Bose–Hubbard model on the stacked honeycomb lattice at fixed chemical potential: moment bootstrap

Each site of the infinite stacked honeycomb lattice (honeycomb layers directly above one another) holds any number of bosons, n = b†b. A site has 3 in-plane bonds and 2 interlayer bonds.
H = −Σ_in-plane (b_i†b_j + h.c.) − Σ_interlayer (b_i†b_j + h.c.) + 2 Σ n_i(n_i − 1) + Σ n_i.
Bound e, the lowest energy per site over all particle numbers.

Bounds and proved ranges are rounded outwards (lower ends down, upper ends up). Gaps come from the rounded bounds.

For a first lower bound, dropping (b_i − b_j)†(b_i − b_j) ≥ 0 from every bond leaves 2n(n − 1) − 4n on each site. For n = 0, 1, 2, … this convex function starts 0, −4, −4, 0, so e ≥ −4.

Trial states give the upper bounds −2.520 from a mean-field product with ⟨n⟩ = 1.21 and |⟨b⟩| = 1.06; −2.540 from a product of clusters of 4 sites.

The bootstrap works with the moments of a large periodic lattice's ground state, which stays a ground state when averaged over the space group, complex conjugation and the global phase. Let 1 be a neighbour of site 0 across an in-plane bond and 2 be a neighbour across an interlayer bond, and average over the choices. Then
e = ⟨n⟩ + 2⟨b†²b²⟩ − 3⟨b₀†b₁⟩ − 2⟨b₀†b₂⟩.
Minimizing this under constraints that the ground state obeys gives a lower bound. For any operators O, the matrix ⟨O†O′⟩ is positive (positivity), and ⟨[H, O]⟩ = 0 (stationarity). As no O can lower the energy, the matrix G(O, O′) = ½⟨O†[H, O′] + O′†[H, O]⟩ is positive too (stability). For example,
G(b, b) = −⟨n⟩ − 4⟨b†²b²⟩ + 3⟨b₀†b₁⟩ + 2⟨b₀†b₂⟩
G(b†, b†) = 1 + 9⟨n⟩ + 4⟨b†²b²⟩ − 3⟨b₀†b₁⟩ − 2⟨b₀†b₂⟩
G(n, n) = 3⟨b₀†b₁⟩ + 2⟨b₀†b₂⟩
G(b², b²) = −6⟨b†²b²⟩ − 8⟨b†³b³⟩ + 6⟨b₀†²b₀b₁⟩ + 4⟨b₀†²b₀b₂⟩
G(b†b², b†b²) = −5⟨b†²b²⟩ − 13⟨b†³b³⟩ − 4⟨b†⁴b⁴⟩ + 6⟨b₀†²b₀b₁⟩ + 4⟨b₀†²b₀b₂⟩ + 3⟨b₀†³b₀²b₁⟩ + 2⟨b₀†³b₀²b₂⟩
G(b†², b†²) = 12 + 72⟨n⟩ + 54⟨b†²b²⟩ + 8⟨b†³b³⟩ − 12⟨b₀†b₁⟩ − 8⟨b₀†b₂⟩ − 6⟨b₀†²b₀b₁⟩ − 4⟨b₀†²b₀b₂⟩
G(b, b†b²) = −5⟨b†²b²⟩ − 4⟨b†³b³⟩ + 3⟨b₀†²b₀b₁⟩ + 2⟨b₀†²b₀b₂⟩

The first rung is positivity for the operators 1, b₀², b₀³, and b, b† and n on site 0 and its 5 neighbours. Later rungs add stationarity and stability, which grow with the moments in use, and these groups of operators with their adjoints (not counting any that the first rung has):
hops (10 operators): b_i†b_j, n_j on bonds at site 0
far (28 operators): b within two steps
cubics (52 operators): b_i, n_i b_i, n_i b_j, b_i†b_j² on the hops' bonds
pairs (21 operators): b_i², b_i b_j there
quartics (31 operators): b_i†²b_i², b_i†²b_i b_j, n_i n_j there
integers: ⟨O†(n₀ − m)(n₀ − m − 1)O′⟩ is positive, for m = 0…3 and O of degree 2 or less
Each dual certificate is checked in interval arithmetic. Its residual is controlled by a priori bounds ⟨b†ᵏbᵏ⟩ ≤ 2.0, 2.5, 4.2, 7.8, … for k = 1, 2, …, which follow from G(bᵏ, bᵏ) ≥ 0.

Each row keeps the earlier constraints. Where there was a choice, the first column shows the gap that each candidate would leave, and the best was taken. Gaps to −2.540 are relative to the size of the best trial state's hopping energy, which is 5.69.
gap if added | added | moments | largest matrix | e ≥ | gap | seconds (other candidates excluded)
– | first rung | 13 | 7 | −4.501 | 34% | 0.02
– | stationarity and stability | 23 | 7 | −4.501 | 34% | 0.02
hops 6.8%, far 34%, cubics 9.2%, pairs 34%, quartics 28%, integers 26% | hops | 105 | 17 | −2.927 | 6.8% | 0.07
far 6.8%, cubics 4.4%, pairs 6.0%, quartics 4.3%, integers 6.8% | quartics | 243 | 48 | −2.786 | 4.3% | 0.2
far 4.3%, cubics 3.8%, pairs 4.3%, integers 4.1% | cubics | 631 | 48 | −2.757 | 3.8% | 1
far 2.7%, pairs 3.8%, integers 3.8% | far | 869 | 48 | −2.692 | 2.7% | 3
pairs 2.7%, integers 2.7% | pairs | 869 | 48 | −2.692 | 2.7% | 3
– | integers | 869 | 48 | −2.691 | 2.7% | 3
The last rung has 88 stationarity equations. Its gap is 6.5% without stability, 4.4%* without quartics, 4.1% without cubics, 3.9% without hops, 3.8% without far and still 2.7% without any one of stationarity, pairs or integers. An asterisk means that the solver stalled short of the optimum, and the entry is the best that was certified with those constraints or some of them.

Some optimal moments of the first and last rungs follow. They are uncertified, and quantities at an optimum use their unrounded values. Extremizing a moment on the last rung, with the energy held below the best trial state's, proves a range for it. A dash marks a first-rung moment that isn't in e.
moment | first rung | last rung | proved range
⟨n⟩ | 1.50 | 1.23 | 1.13 to 1.31
⟨b†²b²⟩ | 0.75 | 0.94 | 0.79 to 1.07
⟨b₀†b₁⟩ | 1.50 | 1.16 | 1.03 to 1.23
⟨b₀†b₂⟩ | 1.50 | 1.16 | 1.01 to 1.23
⟨n₀n₁⟩ | – | 1.41 | 1.20 to 1.60
⟨b†³b³⟩ | – | 0.45 | 0.32 to 0.57
At the last optimum, G(b, b†b²)² ≤ G(b, b) G(b†b², b†b²) reads 0.989² ≤ 0.816 × 3.16. The density is strictly between 1 and 2, which excludes a Mott insulator of integer filling. Maximizing e under the same constraints, with no trial state, gives e ≤ −0.018. In all, −2.691 ≤ e ≤ −2.540. Fitted to the last rung's moments, the operator A ≈ b₀ + 0.37n₀b₀ − 0.11 Σ_in-plane b_j − 0.47 Σ_interlayer b_j − 0.0084n₀ Σ_in-plane b_j + 0.034n₀ Σ_interlayer b_j + 0.027 Σ_in-plane n_j b_j − 0.11 Σ_interlayer n_j b_j has ⟨A†A⟩ = 0.0025 before rounding, against 1.2 for its first term alone, so its square is a nearly tight constraint.

With stationarity, stability, hops, quartics and cubics added, at other chemical potentials:
coefficient of Σ n | e ≥ | trial state's e | ⟨n⟩
3 | −0.81 | −0.66 | 0.45 to 0.79
2 | −1.65 | −1.46 | 0.75 to 1.07
0 | −4.14 | −3.88 | 1.32 to 1.61
−1 | −5.78 | −5.49 | 1.59 to 1.87